Six neutrons in the 0h11/2 shell with a schematic force: bounds on the lowest I = 10 level

Six neutrons occupy one j = 11/2 orbit, a finite basis of 12 states. In MeV,
H = 2 n₂ − 2 n₄ + 2 n₆ − 3 n₈ − 3 n₁₀,
where n_J counts the pairs of angular momentum J = 0, 2, …, 10. Bound E, the lowest of the five levels with total spin I = 10.

Bounds are rounded outwards (lower ones down, upper ones up), and the certificate's collected terms down. Gaps and percentages come from the printed numbers.

⟨H⟩ depends only on the mean n_J ≥ 0, so minimizing it under any conditions that every state obeys bounds E from below. There are 6·5/2 = 15 pairs, so E ≥ 15·(−3) = −45. Written as a sum over pairs, I² fixes X = 6 n₂ + 20 n₄ + 42 n₆ + 72 n₈ + 110 n₁₀ at I(I + 1) + 6·4·j(j + 1) = 110 + 858 = 968. These sum rules give −42.85, at n₄ = 28/13 and n₈ = 167/13.

The square of the rank-k multipole operator (k = 2, …, 11) can't be negative. Recoupled into pairs, it is G_k = 6 + 2 Σ R_k(J) n_J ≥ 0, with R_k(J) = −12{11/2 11/2 J; 11/2 11/2 k} (a 6j symbol). With v particles unpaired (the seniority), the quasi-spin Casimir gives n₀ = (6 − v)(8 − v)/24. The levels divide into 1 with v = 2, 2 with v = 4 and 2 with v = 6, so n₀ ≤ 1.

Of these 11 inequalities the minimum violates three. Each step imposes the violated one that raises the bound most. Bounds come from the unrounded minima.
1. G₇ = 6 − (461890 n₀ − 204782 n₂ + 127585 n₄ − 114855 n₆ + 182055 n₈ + 27775 n₁₀)/230945 is −5.32 there. Imposing G₇ ≥ 0 gives E ≥ −38.23, at n₄ ≈ 6.777, n₈ ≈ 1.897 and n₁₀ ≈ 6.326. In its place, G₂ (which was −6.0) would give −40.73 and G₆ (which was −1.4) would give −41.71.
2. G₄ = 6 + (6006 n₀ + 1614 n₂ − 2593 n₄ − 525 n₆ + 2373 n₈ − 2871 n₁₀)/3003 is −4.40 there. Imposing G₄ ≥ 0 gives E ≥ −36.56, at n₂ ≈ 0.659, n₄ ≈ 5.15, n₈ ≈ 3.94 and n₁₀ ≈ 5.25. In its place, G₁₀ (which was −0.54) would give −37.59.
Now all 11 hold. For a certificate, subtract the conditions with rounded multipliers, collect terms, and give all 15 pairs the lowest coefficient:
H ≥ H − 2.2 G₇ − 0.379 G₄ + 0.0213 (X − 968)
≥ −36.0924 + 3.6420 n₀ − 0.0267 n₂ − 0.0314 n₄ + 1.8667 n₆ − 0.0317 n₈ − 0.0301 n₁₀
≥ −36.0924 − 15·0.0317 ≥ −36.57. The unrounded certificate, which isn't printed, proves the stronger −36.56.
Leaving out one group at a time, the linear program falls to −40.73 without the odd-rank G_k and to −38.23 without the even-rank G_k, and can spare seniority.

Trial states in this sector bound E from above. The one of seniority 2, with n_J ≈ 1.00, 1.08, 1.52, 2.65, 3.75, 5.00, gives E ≤ −21.82. One of greatest G₂, with n_J ≈ 0.66, 1.00, 2.70, 2.26, 2.85, 5.53, gives E ≤ −24.01. The best I = 10 vector in 18 determinants (20 ms), with n_J ≈ 0.10, 0.99, 3.11, 2.14, 3.76, 4.90, gives E ≤ −25.95. The best vector's excess of 10.62 MeV over −36.57 comes from the certificate's terms (multiplier times value in the unrounded state), led by 2.2·2.46 for G₇ (51%), 1.8984·2.14 for n₆ (38%), 0.379·1.95 for G₄ (7%) and 3.6737·0.102 for n₀ (4%).

For O of the form a†a†a† (T1) or a†a†a (T2), the three-body terms of O†O + OO† ≥ 0 cancel, which leaves 28 matrix conditions on the n_J, of size ≤ 6. Step 2 violates 16, above all T2 at rank 3/2. That one implies 282 n₀ + 39 n₂ − 39 n₄ + 144 n₆ + 28 n₈ − 59 n₁₀ ≥ 0, where step 2 has −375, and this cut alone gives −33.29. With all 28, a minimum (uncertified) has n_J ≈ 0.07, 0.77, 3.50, 1.76, 4.23, 4.68.
conditions | E ≥ | gap | time
sum rules | −42.85 | 409% | <1 ms
linear program | −36.56 | 257% | <1 ms
+ T1 | −28.76 | 68% | 20 ms
+ T2 | −28.68 | 66% | 40 ms
Gaps to the upper bound are shares of the 4.13 MeV of binding below −21.82, the mean energy of all states. So −28.68 ≤ E ≤ −25.95 MeV, with the lower bound from the T2 row, whose own certificate isn't printed.

Adding ⟨H⟩ ≤ −25.95 and extremizing each n_J encloses its mean in the true lowest state.
J | linear program | + T1, T2
0 | 0.00 to 1.00 | 0.00 to 0.95
2 | 0.00 to 2.81 | 0.45 to 1.59
4 | 0.00 to 5.16 | 1.63 to 3.61
6 | 0.00 to 3.24 | 1.46 to 2.72
8 | 1.41 to 9.01 | 2.74 to 6.30
10 | 2.39 to 6.57 | 3.50 to 5.65